Effective mass along ∇x from the ground state's density, in a simple cubic lattice with space group P2₁3

In the infinite continuum, H = −∇² + (∇²√ρ)/√ρ has ground state √ρ, where

ρ = 1 − 0.1 C₁ + 0.7 C₂
C₁ = sin(x + y) + sin(x − y) + cyclic
C₂ = sin x sin y sin z

For small k along ∇x the lowest band is φ|k|². Bound φ = m/m*, which is also a mean-field condensate's superfluid fraction at this density. “+ cyclic” adds the two images, under x → y → z → x, of all the terms before it in its sum.

Bounds are rounded outwards (lower ones down, upper ones up). Percentages come from the printed numbers.

For periodic u, the state √ρ exp(iκ(x + u)) has energy κ²J, where J = ⟨ρ|∇(x + u)|²⟩ is a mean over the cell. The best u is exact to order κ², so φ = min J. Subdividing the cell proves 0.21 ≤ ρ ≤ 1.79, so φ ≥ 0.21. By Cauchy–Schwarz, any conserved current also gives a lower bound. A uniform one gives φ ≥ 1/⟨1/ρ⟩ ≥ 0.88, and straight streamlines (Leggett) the mean of each line's harmonic mean, φ ≥ 0.90. At fixed x, ρ averages to 1, so no u(x) improves on φ ≤ 1.

Any u has a residual r = ∇·ρ∇(x + u), and correcting it would lower J by exactly ⟨r (−∇·ρ∇)⁻¹ r⟩. Replacing ρ there by its extremes puts the minimum between J − R/0.21 and J − R/1.79, where R = ⟨r (−∇²)⁻¹ r⟩. These 18 waves are needed, with −∇²f = tf:

wave | t | mean square
f₁ = cos x cos y | 2 | 1/4
f₂ = sin x sin z | 2 | 1/4
f₃ = cos x sin y sin z | 3 | 1/8
f₄ = sin y | 1 | 1/2
f₅ = cos y sin z | 2 | 1/4
f₆ = sin 2x | 4 | 1/2
f₇ = cos 2x sin y | 5 | 1/4
f₈ = cos x sin 2z | 5 | 1/4
f₉ = sin y cos 2z | 5 | 1/4
f₁₀ = cos 2x cos y sin z | 6 | 1/8
f₁₁ = cos x sin 2y cos z | 6 | 1/8
f₁₂ = sin x sin y sin 2z | 6 | 1/8
f₁₃ = sin 2x cos 2y | 8 | 1/4
f₁₄ = sin 2x cos 2z | 8 | 1/4
f₁₅ = sin 2x sin 2y sin z | 9 | 1/8
f₁₆ = cos 2x sin y cos 2z | 9 | 1/8
f₁₇ = cos x cos 2y sin 2z | 9 | 1/8
f₁₈ = sin 2x cos 2y cos 2z | 12 | 1/8

∇x·∇C₁ = 2 f₁ − 2 f₂ and ∇x·∇C₂ = f₃. So u = 0 has r = −0.2 f₁ + 0.2 f₂ + 0.7 f₃ and R = 0.2²×(1/4)/2 + 0.2²×(1/4)/2 + 0.7²×(1/8)/3 ≈ 0.03042, giving 0.855 ≤ φ ≤ 0.984, which gains nothing from below. Next vary u in f₁, f₂ and f₃.

−∇·(C₁∇f₁) = f₅ + f₆ + 3 f₁₀ + 3 f₁₁ + 2 f₁₃
−∇·(C₂∇f₁) = f₁₅
−∇·(C₁∇f₂) = f₅ + f₆ − 3 f₁₀ + 3 f₁₂ − 2 f₁₄
−∇·(C₂∇f₂) = −(1/2) f₇ − (1/2) f₉ + f₁₆
−∇·(C₁∇f₃) = (1/2) f₄ + (3/2) f₇ + (3/2) f₈ − (3/2) f₉ + (5/2) f₁₅ − (5/2) f₁₆ − (5/2) f₁₇
−∇·(C₂∇f₃) = (1/4) f₆ − (1/2) f₁₃ − (1/2) f₁₄ + (3/4) f₁₈

With coefficients c₁, c₂ and c₃, J = 1 + 0.1 c₁ − 0.1 c₂ − 0.175 c₃ + 0.5 c₁² + 0.5 c₂² + 0.375 c₃². Near its minimum, u = −0.1 f₁ + 0.1 f₂ + 0.23 f₃ has J ≈ 0.96959 and
r = 0.01 f₃ + 0.0115 f₄ − 0.04025 f₆ + 0.0695 f₇ + 0.0345 f₈ + 0.0005 f₉ − 0.06 f₁₀ − 0.03 f₁₁ + 0.03 f₁₂ + 0.0605 f₁₃ + 0.0605 f₁₄ + 0.1275 f₁₅ − 0.1275 f₁₆ − 0.0575 f₁₇ − 0.12075 f₁₈.
Then R ≈ 0.00156 (its largest parts being 15% from f₇, 14% from f₁₅ and 14% from f₁₆), so 0.9621 ≤ φ ≤ 0.9688. The best u has the symmetry of ∇x·∇ρ, and all such waves up to a cutoff give:

symmetrized waves in u | J ≤ | φ ≥ | φ ≤ | width/(1 − φ) | time
7 with t ≤ 3 | 0.9696 | 0.9622 | 0.9687 | 20% | 1 ms
20 with t ≤ 6 | 0.9689 | 0.9642 | 0.9684 | 13% | 1 ms
45 with t ≤ 12 | 0.96781 | 0.96735 | 0.96775 | 1.2% | 28 ms
109 with t ≤ 21 | 0.967703 | 0.967597 | 0.967691 | 0.29% | 4 ms
255 with t ≤ 38 | 0.9676739 | 0.9676685 | 0.9676732 | 0.015% | 19 ms
484 with t ≤ 59 | 0.96767223 | 0.96767178 | 0.96767218 | 0.0012% | 94 ms

So 1.03340782 ≤ m*/m ≤ 1.03340825. Second order in ρ − 1 gives 1 − 0.03042, which is provably too high, by about 5.9% of 1 − φ.

Changing the modulation gives:

ρ | second order | certified φ
1 − 0.05 C₁ + 0.35 C₂ | 0.9924 | [0.9922, 0.9923]
1 + 0.7 C₂ | 0.9796 | [0.9786, 0.9787]
1 − 0.1 C₁ | 0.9900 | [0.9898, 0.9899]